Lehmann's bounds on four ³E levels of He₃H⁵⁺ (regular tetrahedron, R = 0.8 bohr)

Two electrons move in the continuum around fixed nuclei: He(1), He(2), He(3) and H form a regular tetrahedron of edge R, where R = 0.8. In atomic units Ĥ = h₁ + h₂ + 1/r₁₂, with h = −∇²/2 − 2/r_He(1) − 2/r_He(2) − 2/r_He(3) − 1/r_H. Energies omit the nuclear repulsion, 3·2/0.8 + 3·4/0.8 = 22.5. The point group is C3v, with He(1) at (0.23, 0.40, −0.09), He(2) at (0.23, −0.40, −0.09), He(3) at (−0.46, 0, −0.09) and H at (0, 0, 0.56). In the sector ³E (transforming like x), the levels are E₀ ≤ E₁ ≤ …, with each multiplet counted once. Enclose the lowest few together.

Energy bounds are rounded outwards (lower ones and ρ down, upper ones up), and certified gaps are rounded up. Heights above E₀ and their percentages come from the printed bounds.

The states of h below −1.29 are counted by the eigenvalues above 1 of its Birman–Schwinger kernel. Expanding that in 2024 Sturmians, with a bound on the rest, shows that eigenvalue number 30 is at most 0.945, so there are only 29: 10×a₁ + 9×e + a₂. Gaussian orbitals |i⟩ approximate those, and 2×a₁ + 2×e more allow for correlation. Bounds on their residuals prove h ≥ Σ eᵢ|i⟩⟨i| − 1.29(1 − P), where P projects on all 35. These are the main ones used below, with their radius about the centre of charge, their mean inverse distance from each kind of centre (which shows where they sit) and their e:

orbital | √⟨r²⟩ | ⟨1/r_He(1)⟩ | ⟨1/r_H⟩ | e
1a₁ | 0.612 | 1.86 | 1.51 | −9.282
1e | 0.889 | 1.52 | 1.10 | −5.645
2e | 1.6 | 0.82 | 0.73 | −2.813
3e | 1.7 | 0.72 | 0.75 | −2.645
4e | 2.1 | 0.66 | 0.58 | −2.490
5e | 3.1 | 0.45 | 0.42 | −1.571
6e | 2.7 | 0.43 | 0.43 | −1.529
7e | 2.8 | 0.43 | 0.44 | −1.523

Without repulsion a configuration has its bare energy, the sum of its e. A state with an electron outside P is only known to lie above −9.282 − 1.29 = −10.572, a ceiling on every bound from these orbitals. Bazley's projection restores part of the repulsion: by Cauchy–Schwarz, 1/r₁₂ is at least the operator that is (Q r₁₂ Q)⁻¹ on a set Q of configurations and 0 elsewhere, so that replacement lowers every level.

Alone in Q, a configuration is lifted by 1/⟨r₁₂⟩, which is less than its true ⟨1/r₁₂⟩, while the others stay at their bare energies. The lowest few are:

sector | configuration | bare | ⟨r₁₂⟩ | bare + 1/⟨r₁₂⟩ | ⟨1/r₁₂⟩
³E | 1a₁ 1e | −9.282 − 5.645 = −14.927 | 1.125 | −14.04 | 1.02
³E | 1a₁ 2e | −9.282 − 2.813 = −12.095 | 1.597 | −11.47 | 0.745
³E | 1a₁ 3e | −9.282 − 2.645 = −11.927 | 1.672 | −11.33 | 0.704
³E | 1a₁ 4e | −9.282 − 2.490 = −11.772 | 2.025 | −11.28 | 0.594
³E | 1a₁ 5e | −9.282 − 1.571 = −10.853 | 2.995 | −10.52 | 0.425
³E | 1a₁ 6e | −9.282 − 1.529 = −10.811 | 2.654 | −10.43 | 0.433
³E | 1a₁ 7e | −9.282 − 1.523 = −10.805 | 2.671 | −10.43 | 0.430

That projection supplies a ρ ≤ Eₙ. Take the lowest n Ritz functions ψ of K correlated Gaussians, with upper bounds λ and residuals r = (Ĥ − λ)ψ. If their matrix of (Ĥ − x)(Ĥ − ρ) has k negative eigenvalues, then at least k levels lie between x and ρ, so Eₙ₋ₖ > x. That is Lehmann's bound. Even with half its kinetic energy, h is certified to stay above −11.7. So with T the electrons' kinetic energy and any s > 0, Ĥ + c ≥ (T + s)/2 for c = 23.4 + s/2. Dividing the product by Ĥ + c gives a weighted bound, in which (ρ + c)μ takes the place of ‖r‖² when x is near λ, for a certified μ ≥ 2⟨r|(T + s)⁻¹|r⟩. For comparison, "one by one" estimates the gap from applying that to single functions from the top down, each taking as its ρ the better of the result for the level above and Bazley's bound on it.

³E has 12·11 (a₁⊗e) + 11·10/2 (e⊗e) + 11·1 (e⊗a₂) = 198 configurations. With Q made from the lowest orbitals:

orbitals | size of Q | E₀ ≥ | E₁ ≥ | E₂ ≥ | E₃ ≥ | E₄ ≥
3 | 1 | −14.038 | −12.095 | −11.927 | −11.772 | −10.853
4 | 2 | −14.038 | −12.095 | −11.927 | −11.772 | −10.853
5 | 3 | −14.021 | −12.095 | −11.927 | −11.772 | −10.853
8 | 9 | −14.013 | −11.927 | −11.772 | −11.463 | −10.853
13 | 26 | −13.999 | −11.463 | −11.325 | −11.258 | −10.853
18 | 50 | −13.993 | −11.444 | −11.323 | −11.256 | −10.811
29 | 135 | −13.989 | −11.441 | −11.303 | −11.239 | ceiling
32 | 165 | −13.971 | −11.422 | −11.300 | −11.235 | ceiling
35 | 198 | −13.966 | −11.419 | −11.284 | −11.233 | ceiling

Take n = 4, ρ = −10.572, s = 5 and c = 25.9. In brackets is each Ritz value's gap to its weighted lower bound, with both rounded outwards:

K | λ₀ | λ₁ | λ₂ | λ₃ | seconds
4 | −13.542 (8.561) | −10.953 (10.210) | −10.831 (9.255) | −10.757 (5.307) | 0.4
8 | −13.835 (6.185) | −11.098 (8.426) | −10.949 (7.362) | −10.898 (3.634) | 0.9
16 | −13.871 (0.786) | −11.308 (3.121) | −11.170 (3.163) | −11.118 (2.957) | 2.4
32 | −13.910 (0.142) | −11.361 (1.679) | −11.229 (1.322) | −11.167 (1.031) | 5.7
64 | −13.921 (0.036) | −11.385 (0.400) | −11.253 (0.443) | −11.195 (0.237) | 18
128 | −13.9241 (0.0089) | −11.393 (0.075) | −11.261 (0.095) | −11.199 (0.063) | 62

At K = 128, the certified gaps compare with the estimates from the matrix's diagonal alone:

level | ‖r‖²/(ρ − λ) | unweighted gap | μ(ρ + c)/(ρ − λ) | weighted gap | one by one
E₀ | 1.94/3.3521 ≈ 0.58 | 0.79 | 0.00193·15.328/3.3521 ≈ 0.0088 | 0.0089 | 0.011
E₁ | 2.40/0.821 ≈ 2.9 | 3.3 | 0.00385·15.328/0.821 ≈ 0.072 | 0.075 | 0.52
E₂ | 2.06/0.689 ≈ 3.0 | 3.0 | 0.00423·15.328/0.689 ≈ 0.094 | 0.095 | 2.2
E₃ | 1.75/0.627 ≈ 2.8 | 2.4 | 0.00269·15.328/0.627 ≈ 0.066 | 0.063 | 0.066

level | leading configurations (uncertified) | best enclosure | height above E₀
E₀ | 1a₁ 1e over 99% | [−13.9330, −13.9241] | —
E₁ | 1a₁ 2e 94% | [−11.419, −11.393] (Bazley's) | [2.5051, 2.5400] (±0.69%)
E₂ | 1a₁ 3e 95% | [−11.284, −11.261] (Bazley's) | [2.6401, 2.6720] (±0.60%)
E₃ | 1a₁ 4e 93% | [−11.233, −11.199] (Bazley's) | [2.6911, 2.7340] (±0.79%)